Choosing moments to bound the energy of an acyclic C₁₁H₁₃ non-Kekulé triradical in the Hubbard model

The molecule is C₁₁H₁₃, with the SMILES [CH2]C(=C)C=CC=CC=C([CH2])[CH2]. Its 11 carbons, numbered in that order, have one π orbital each, and the 10 bonds are 1–2–3, 4–5–…–10, 2–4 and 9–11. The Hamiltonian is H = −t Σ hᵢⱼ + U Σ nᵢ↑nᵢ↓, where hᵢⱼ = Σσ (c†ᵢσ cⱼσ + h.c.) hops along a bond. Here t = 1 and U = 3, so energies are in units of t.

E₀ is the lowest energy of this finite lattice model with 11 π electrons. Which of 12 families of constraints raise a lower bound on it most cheaply?

Bounds are rounded outwards (lower ones down, upper ones up), and in the table of candidates, shares between 1.5% and 2% are rounded down. Unless stated otherwise, gaps and percentages come from the printed numbers.

The Hückel levels are ±2, ±1.848, ±1.414, ±0.765 and 0 (three times), so 11 free electrons leave an open shell, with three in the three orbitals at 0, at a total of −12.05. With the interaction, the best determinant found, with Sᶻ = 3/2, gives E₀ ≤ −5.852, and a Lanczos vector of spin 3/2 over 213,444 determinants gives E₀ ≤ −6.638. Their difference, 0.786, serves as the correlation energy.

A ground state chosen with total Sᶻ = ½ makes the matrix ⟨A†B⟩ positive semidefinite for A, B in any list of operators, and has ⟨A†(Σnᵢ − 11)⟩ = ⟨A†(Sᶻ − ½)⟩ = 0, so the least ⟨H⟩ under these conditions is a lower bound. The first list has 1, cᵢσ, nᵢ, nᵢ↑nᵢ↓, cᵢ↑cᵢ↓, the spins Sᵢ and their adjoints. Averaging over particle–hole conjugation and the eight permutations of the atoms that preserve H leaves 173 unknown moments, and the bound is −12.055, which up to rounding is no better than dropping the interaction. No state has the optimal moments found. They make atom 2 empty, single and double with probabilities p₀ = 0.000, p₁ = 1.000 and p₂ = 0.000, for which Cauchy–Schwarz limits √(⟨h₁₂⟩² + ⟨h₂₃⟩² + ⟨h₂₄⟩²) to √(8p₁)(√p₀ + √p₂) = 0.00, yet they have √(1.257² + 1.257² + 0.883²) = 1.98.

At atom 2 the equations of motion are
  [c₂↑, H] = −c₁↑ − c₃↑ − c₄↑ + 3n₂↓c₂↑,
  [n₂↓c₂↑, H] = 3n₂↓c₂↑ − (n₂↓c₁↑ − S⁻₂c₁↓ + c†₁↓c₂↑c₂↓) − (n₂↓c₃↑ − S⁻₂c₃↓ + c†₃↓c₂↑c₂↓) − (n₂↓c₄↑ − S⁻₂c₄↓ + c†₄↓c₂↑c₂↓).
They suggest some of these 12 candidates, each taken together with adjoints, spin-rotated images and i ↔ j:
- Hubbard operators: nᵢ↓cᵢ↑ on the 11 atoms
- spin-flip hops: c†ᵢ↑cⱼ↓ on the 10 bonds
- triplet pairs: cᵢ↑cⱼ↑ on the 10 bonds
- spin-dressed electrons: Sᶻᵢcⱼ↑ + S⁻ᵢcⱼ↓ on the 10 bonds
- charge-dressed electrons: nᵢcⱼ↑ on the 10 bonds
- pair-dressed holes: c†ⱼ↓cᵢ↑cᵢ↓ on the 10 bonds
- spin-3/2 operators: S⁺ᵢcⱼ↓ on the 10 bonds
- electron triples: cᵢ↑cᵢ↓cⱼ↑ on the 10 bonds
- distant spin dressings: Sᶻᵢcₖ↑ + S⁻ᵢcₖ↓ on the 11 pairs i, k two bonds apart
- distant pairs: cᵢσ cₖσ′ on the 11 pairs i, k two bonds apart
- two-site density matrices: ρ ⪰ 0 on the 10 bonds
- three-site density matrices: ρ ⪰ 0 on the 11 connected triples

Each round tries every candidate left. The table gives the share of the remaining gap that it closes, and in brackets the moments that it adds. Of those that close at least 2% and a third of the round's largest share, the best per added moment is kept. A row ends when its family is kept. We stop after six rounds. Figures for sets whose bounds aren't printed use unrounded values.

candidate | round 1 | round 2 | round 3 | round 4 | round 5 | round 6
Hubbard operators | 83% (58) | 74% (46)
spin-flip hops | <0.1% (129) | 23% (121) | 3% (121) | 12% (113) | 0.3% (102) | 0.2% (96)
triplet pairs | 0% (71) | 0% (63) | 0% (63) | 0% (63) | <0.1% (122) | 0% (116)
spin-dressed electrons | 0% (138) | 47% (126) | 60% (184)
charge-dressed electrons | 59% (130) | 36% (118) | 17% (176) | 4% (263) | 9% (263) | 6% (353)
pair-dressed holes | 50% (123) | 23% (115) | 9% (173) | 4% (268) | 8% (257) | 6% (347)
spin-3/2 operators | 0% (201) | 11% (189) | 0.5% (247) | 23% (300) | 6% (300) | 1% (367)
electron triples | 0% (84) | 9% (76) | 0% (76) | 0% (71) | 1.7% (71) | 0% (71)
distant spin dressings | 0% (134) | 15% (134) | 38% (180) | 47% (296) | 34% (291)
distant pairs | 1% (91) | 7% (91) | 0.3% (83) | 20% (83)
two-site density matrices | 36% (12)
three-site density matrices | 73% (389) | 58% (377) | 29% (364) | 37% (309) | 21% (304) | 6% (280)

round | added | moments | largest block | seconds for the kept set | E₀ ≥ | gap/correlation energy
1 | two-site density matrices | 185 | 10 | 0.2 | −10.093 | 440%
2 | Hubbard operators | 231 | 10 | 0.2 | −7.549 | 116%
3 | spin-dressed electrons | 415 | 18 | 0.5 | −7.000 | 46%
4 | distant pairs | 498 | 18 | 0.7 | −6.927 | 37%
5 | distant spin dressings | 789 | 26 | 1.5 | −6.830 | 24%
6 | three-site density matrices | 1069 | 26 | 3.0 | −6.819 | 23%

The spin-dressed electrons work together with the two-site density matrices: they raise the bound by under 0.001 in round 1, but by 1.631 in round 2. Once the Hubbard operators are in, the gain from three-site density matrices falls from 1.999 to 0.261. Leaving one family out of the final set multiplies its gap by 1.00 (two-site density matrices), 2.7 (Hubbard operators), 2.5 (spin-dressed electrons), 1.00 (distant pairs), 1.26 (distant spin dressings) and 1.06 (three-site density matrices).

Here are some uncertified moments of the optima found, beside the symmetry-averaged trial state's. Some spin correlations are left out.

moment | round 1 | round 2 | round 6 | trial state
⟨n₁↑n₁↓⟩ | 0.051 | 0.057 | 0.072 | 0.074
⟨n₂↑n₂↓⟩ | 0.054 | 0.149 | 0.150 | 0.152
⟨n₄↑n₄↓⟩ | 0.059 | 0.099 | 0.119 | 0.122
⟨n₅↑n₅↓⟩ | 0.060 | 0.117 | 0.130 | 0.135
⟨n₆↑n₆↓⟩ | 0.060 | 0.108 | 0.123 | 0.127
⟨h₁₂⟩ | 1.126 | 1.105 | 1.042 | 1.066
⟨h₂₄⟩ | 1.173 | 0.889 | 0.875 | 0.810
⟨h₄₅⟩ | 1.257 | 1.179 | 1.193 | 1.199
⟨h₅₆⟩ | 1.276 | 1.094 | 1.073 | 1.045
⟨S₁·S₂⟩ | – | – | −0.281 | −0.292
⟨S₂·S₄⟩ | – | – | −0.181 | −0.156
⟨S₄·S₅⟩ | – | – | −0.335 | −0.338
⟨S₅·S₆⟩ | – | – | −0.282 | −0.261

The mean occupations per one-electron orbital, each rounded on its own, are:

level | round 1 | round 2 | round 6 | trial state
−2.000 | 1.995 | 1.940 | 1.893 | 1.895
−1.848 | 1.988 | 1.924 | 1.888 | 1.883
−1.414 | 1.980 | 1.881 | 1.864 | 1.849
−0.765 | 1.988 | 1.704 | 1.754 | 1.738
0.000 | 1.000 | 1.000 | 1.000 | 1.000
0.765 | 0.012 | 0.295 | 0.246 | 0.262
1.414 | 0.020 | 0.119 | 0.136 | 0.151
1.848 | 0.012 | 0.076 | 0.112 | 0.117
2.000 | 0.005 | 0.060 | 0.107 | 0.105

With the multipliers checked in interval arithmetic, the families kept give −6.819 ≤ E₀ ≤ −6.638. For other values of U, here is the bracket with the first list and Hubbard operators, and the share of it that one more family closes.

U | 1 | 2 | 4 | 8 | 16
E₀ ≤ | −9.861 | −8.059 | −5.548 | −3.187 | −1.663
E₀ ≥ | −10.225 | −8.741 | −6.590 | −4.214 | −2.346
spin-flip hops | 0% | 0% | 0% | 0% | 0%
triplet pairs | 0% | 0% | 0% | 0% | 0%
spin-dressed electrons | 67% | 63% | 59% | 60% | 62%
charge-dressed electrons | 10% | 13% | 17% | 18% | 15%
pair-dressed holes | 8% | 7% | 6% | 4% | 3%
spin-3/2 operators | 0.2% | 0.1% | 0.1% | 0.1% | 0.3%
electron triples | 0% | 0% | 0% | 0% | 0%
distant spin dressings | 59% | 47% | 32% | 19% | 9%
distant pairs | 0% | 0% | 0% | 0% | 0%
two-site density matrices | 0% | 0% | 0% | <0.1% | 2%
three-site density matrices | 31% | 28% | 31% | 41% | 51%